Completing the square for H₆⁵⁺ as a piece of the triangular lattice

Nuclei 1–6, each of charge 1, are fixed in the xy plane at (0,1), (2,1), (3,0), (3,2), (4,1) and (6,1), with x in units of 0.4 and y in units of 0.4√3. An electron in ℝ³, at distances r₁, …, r₆ from them, has H = −½Δ − 1/r₁ − … − 1/r₆ in atomic units. We bound its ground energy E from below by an inequality that holds point by point.

Bounds are rounded outwards (lower ones down, upper ones up), and the proved floor on W also leaves a small margin. Gaps, and the percentages of them closed, come from the printed numbers.

For any real vector field F, ‖∇ψ + Fψ‖² ≥ 0 shows that E is at least the infimum of W = V + ½div F − ½|F|², V being H's potential. With unit vectors uᵢ pointing away from the nuclei, div uᵢ = 2/rᵢ. So F = u₁ + u₂ + u₃ + u₄ + u₅ + u₆ cancels V exactly, but reaches |F| = 6 far away and proves only E ≥ −18.

The point group D₂h makes the sites within {1,6}, {2,5} and {3,4} equivalent. The distances are
site | to 1 | to 2 | to 3 | to 4 | to 5 | to 6
1 | 0 | 0.8 | 1.39 | 1.39 | 1.6 | 2.4
2 | 0.8 | 0 | 0.8 | 0.8 | 0.8 | 1.6
3 | 1.39 | 0.8 | 0 | 1.39 | 0.8 | 1.39

Keep those cusps but let F = Σ fᵢuᵢ weaken with tᵢ = rᵢ/(rᵢ + 1). Then V + ½div F = Σ [(fᵢ − Zᵢ)/rᵢ + ½uᵢ·∇fᵢ], Zᵢ being the charges. Tuning the coefficients, and then searching among round ones nearby, gives
f₁ = 1 − t₁ − 5t₁² − 0.5t₁t₂ − t₁t₅ + 0.5t₁t₆,
f₂ = 1 − 2t₂ + 0.5t₂² + 1.5t₂t₁ + 2.5t₂(t₃+t₄) + 1.5t₂t₅ + 0.5t₂t₆,
f₃ = 1 − 2.5t₃ − 3.5t₃² + t₃(t₁+t₆) + 1.5t₃(t₂+t₅) − 0.5t₃t₄,
and the others by symmetry. Far away every t is 1, so Σ fᵢ = 2×(−6) + 2×8 + 2×(−0.5) = 3 and W = −4.5. At some nearer points, in floating point, with W from the two rounded columns before it:
point | all tᵢ | all fᵢ | V + ½div F | ½F² | W
centroid | 0.55 0.29 0.41 0.41 0.29 0.55 | −1.12 1.49 0.10 0.10 1.49 −1.12 | −5.366 | 0.000 | −5.366
midway 1–2 | 0.29 0.29 0.51 0.51 0.55 0.67 | 0.20 1.66 −0.21 −0.21 2.32 −2.17 | −4.211 | 0.821 | −5.032
midway 2–3 | 0.51 0.29 0.29 0.51 0.41 0.59 | −0.97 1.52 0.54 −0.18 1.73 −1.47 | −4.962 | 0.479 | −5.441
midway 1–3 | 0.41 0.29 0.41 0.55 0.51 0.65 | −0.38 1.64 0.20 −0.29 2.16 −1.96 | −4.039 | 1.579 | −5.618
1 beyond 1, seen from the centroid | 0.50 0.64 0.70 0.70 0.72 0.77 | −1.08 3.59 −0.37 −0.37 4.05 −3.34 | −2.021 | 3.141 | −5.162
At a nucleus W stays finite, but can depend on the direction of approach: −4.49 ± 0.17 at 1, −5.38 ± 0.09 at 2 and −4.99 ± 0.40 at 3. The lowest value that a search finds is −5.879, at the distances 1.6, 0.86, 0.90, 0.90, 0.50, 1.0 from the nuclei. Points prove nothing between them, so interval arithmetic covers space, up to symmetry, with about 100000 boxes, and proves W ≥ −5.89 in all of them and beyond. Hence E ≥ −5.89.

W is concave in the coefficients, so tuning them is a convex problem. The proved floors below come from unrounded coefficients, tuned with a penalty on their size and a margin far away to spare boxes; the last column is the optimum without those, on sample points and uncertified. If ten million boxes give no proof, the penalty is raised, and the table counts only the last try. Gaps are measured from the top of −5.6225 ≤ E ≤ −5.6208, which 16 Sturmian shells give in 2.5 s.
terms in fᵢ | coefficients | E ≥ | gap/(−E) | boxes | time | optimum
tᵢ | 3 | −7.36 | 31% | 7000 | 0.7 s | −7.34
up to tᵢ² | 6 | −6.54 | 16% | 10000 | 0.3 s | −6.52
up to tᵢ⁴ | 12 | −6.29 | 12% | 1000000 | 2.3 s | −6.17
up to tᵢ², tᵢtⱼ | 17 | −5.699 | 1.4% | 3000000 | 11 s | −5.680
up to tᵢ³, tᵢtⱼ | 20 | −5.653 | 0.57% | 7000000 | 33 s | −5.650
up to tᵢ⁴, tᵢtⱼ, tᵢ²tⱼ, tᵢtⱼ² | 45 | −5.65 | 0.52% | 3000000 | 15 s | −5.627

From the optimum −6.52, two more powers of tᵢ close 39% of the gap, and the products tᵢtⱼ instead close 93%. Leaving out one product and its symmetric partners lowers the optimum −5.680 to −5.718 for t₁t₂ (0.8 apart), −5.705 for t₂t₃ (0.8 apart), −5.704 for t₂t₅ (0.8 apart) and −5.700 for t₁t₅ (1.6 apart), but widens the fourth row's optimal gap by under a fifth for t₁t₃ (1.39 apart), t₁t₆ (2.4 apart) or t₃t₄ (1.39 apart).